Replacing the long-range repulsion in a 12-dot piece of the triangular lattice by a short-range lower bound

The dots, with one orbital each, lie on a triangular grid:

       1   2   3
 4   5       6   7   8
   9  10          11  12

The 17 nearest-neighbour bonds are 1–2–3, 4–5, 6–7–8, 9–10, 11–12, 1–5, 2–6, 3–6, 3–7, 4–9, 5–9, 5–10, 7–11, 8–11 and 8–12. The Hamiltonian is H = −t Σ hᵢⱼ + U Σ nᵢ↑nᵢ↓ + Σ Vᵢⱼnᵢnⱼ, where hᵢⱼ = Σσ (c†ᵢσ cⱼσ + h.c.) hops along a bond. Here t = 1 and U = 6, so energies are in units of t. The last sum has each pair of dots once. At r spacings apart, Vᵢⱼ is 3/r rounded to 0.01.

E₀ is the lowest energy of this finite extended Hubbard model with four electrons. How much of the repulsion can a short-range model keep, while staying below it as an operator?

Bounds are rounded outwards (lower ones down, upper ones up), and the uniform repulsion W is rounded down. Errors come from the printed numbers.

Up to one-body terms the repulsion is ½Σᵢⱼ Vᵢⱼnᵢnⱼ, with Vᵢᵢ = U. Some of its rows are:
dot 1: 6.00, 3.00, 1.50, 1.73, 3.00, 1.73, 1.13, 0.83, 1.50, 1.73, 0.87, 0.69
dot 2: 3.00, 6.00, 3.00, 1.13, 1.73, 3.00, 1.73, 1.13, 1.13, 1.50, 1.13, 0.87
dot 3: 1.50, 3.00, 6.00, 0.83, 1.13, 3.00, 3.00, 1.73, 0.87, 1.13, 1.50, 1.13
dot 4: 1.73, 1.13, 0.83, 6.00, 3.00, 1.00, 0.75, 0.60, 3.00, 1.73, 0.65, 0.54
dot 5: 3.00, 1.73, 1.13, 3.00, 6.00, 1.50, 1.00, 0.75, 3.00, 3.00, 0.83, 0.65
dot 6: 1.73, 3.00, 3.00, 1.00, 1.50, 6.00, 3.00, 1.50, 1.13, 1.73, 1.73, 1.13

Put xᵢ = nᵢ − ρᵢ, with ρ = (0.21, 0.19, 0.3, 0.43, 0.49, 0.22, 0.32, 0.35, 0.5, 0.3, 0.33, 0.36) rounded from the density of H's numerical ground state, so that Σxᵢ = 0; all eigenvalues below are on such neutral vectors. If V − W is positive semidefinite on them, dropping ½x·(V − W)x can only lower the energy. This is Onsager's argument, and it leaves the repulsion W and a one-body potential. The simpler model's ground state, tried in the full H, also gives an upper bound. A uniform on-site W can be as large as V's least eigenvalue, 1.861, whose charge pattern is (0.28, −0.45, 0.32, 0.03, −0.21, 0.30, −0.57, 0.23, 0.04, 0.02, 0.23, −0.22). With W = 1.86, the dropped term's mean in H's numerical ground state is spread over V's eigenvectors as follows.

eigenvalue v | ⟨x²⟩ along it | ½(v − 1.86)⟨x²⟩
1.861 | 0.2846 | 0.0001
2.139 | 0.3528 | 0.049
2.410 | 0.3608 | 0.099
2.708 | 0.3263 | 0.138
2.796 | 0.3108 | 0.145
3.175 | 0.2888 | 0.190
3.612 | 0.2929 | 0.257
4.274 | 0.2769 | 0.334
5.126 | 0.1998 | 0.326
8.097 | 0.1058 | 0.330
11.991 | 0.0368 | 0.186

A small semidefinite program then chooses, for each of three ranges, a W that is positive semidefinite on neutral vectors and makes that mean nearly least, and V − W ⪰ 0 is checked exactly after rounding. The longest-ranged W is not shown. The table has each entry where some W isn't 0.

dot or pair | V | W on-site | W up to one bond
1 | 6.00 | 2.30 | 3.88
2 | 6.00 | 1.22 | 3.75
3 | 6.00 | 2.70 | 3.63
4 | 6.00 | 2.45 | 4.09
5 | 6.00 | 2.04 | 3.69
6 | 6.00 | 2.57 | 2.80
7 | 6.00 | 0.90 | 3.25
8 | 6.00 | 2.77 | 4.25
9 | 6.00 | 2.55 | 4.66
10 | 6.00 | 1.82 | 4.04
11 | 6.00 | 2.76 | 4.46
12 | 6.00 | 2.19 | 4.73
1–2 | 3.00 | 0 | 1.25
1–5 | 3.00 | 0 | 1.03
2–3 | 3.00 | 0 | 1.21
2–6 | 3.00 | 0 | 0.78
3–6 | 3.00 | 0 | 0.72
3–7 | 3.00 | 0 | 0.81
4–5 | 3.00 | 0 | 1.03
4–9 | 3.00 | 0 | 1.49
5–9 | 3.00 | 0 | 1.30
5–10 | 3.00 | 0 | 1.02
6–7 | 3.00 | 0 | 0.79
7–8 | 3.00 | 0 | 0.88
7–11 | 3.00 | 0 | 1.06
8–11 | 3.00 | 0 | 1.52
8–12 | 3.00 | 0 | 1.69
9–10 | 3.00 | 0 | 1.47
11–12 | 3.00 | 0 | 1.74

Each interacting model's energy is certified by Cholesky factorization in every spin sector, in about 2.3 s. The best determinant found, which breaks spin symmetry with |n↑ − n↓| up to 0.35, gives −1.606, which is 0.431 above the last row's upper bound. Errors are measured from that bound, as shares of this correlation energy.

W | largest eigenvalue of V − W | dropped term's mean in H's state | Σ⟨nᵢ↑nᵢ↓⟩ in the simpler model | E₀ ≥ | E₀ ≤ | lower bound's error
none (Hartree) | 11.99 | 4.693 | 0.53 | −8.188 | 2.591 | 1427%
uniform on-site | 10.13 | 2.054 | 0.23 | −4.692 | −0.473 | 616%
on-site | 9.77 | 1.558 | 0.21 | −4.178 | −0.692 | 497%
up to one bond | 4.71 | 0.426 | 0.14 | −2.523 | −1.922 | 113%
up to two bonds | 2.02 | 0.182 | 0.14 | −2.228 | −2.028 | 44%
all of V | 0.00 | 0.000 | 0.14 | −2.038 | −2.037 | –

A lower bound loses the dropped mean plus whatever the simpler model gains by relaxing: in the row “on-site”, 1.558 + 0.583 = 2.141. Cutting V off in the fluctuations x, while keeping the one-body potential, isn't safe. Taking U alone or U and the bonds' Vᵢⱼ as W leaves least eigenvalues of −4.14 and −4.68 in V − W, and gives energies of about 1.526 and −1.719, both above E₀.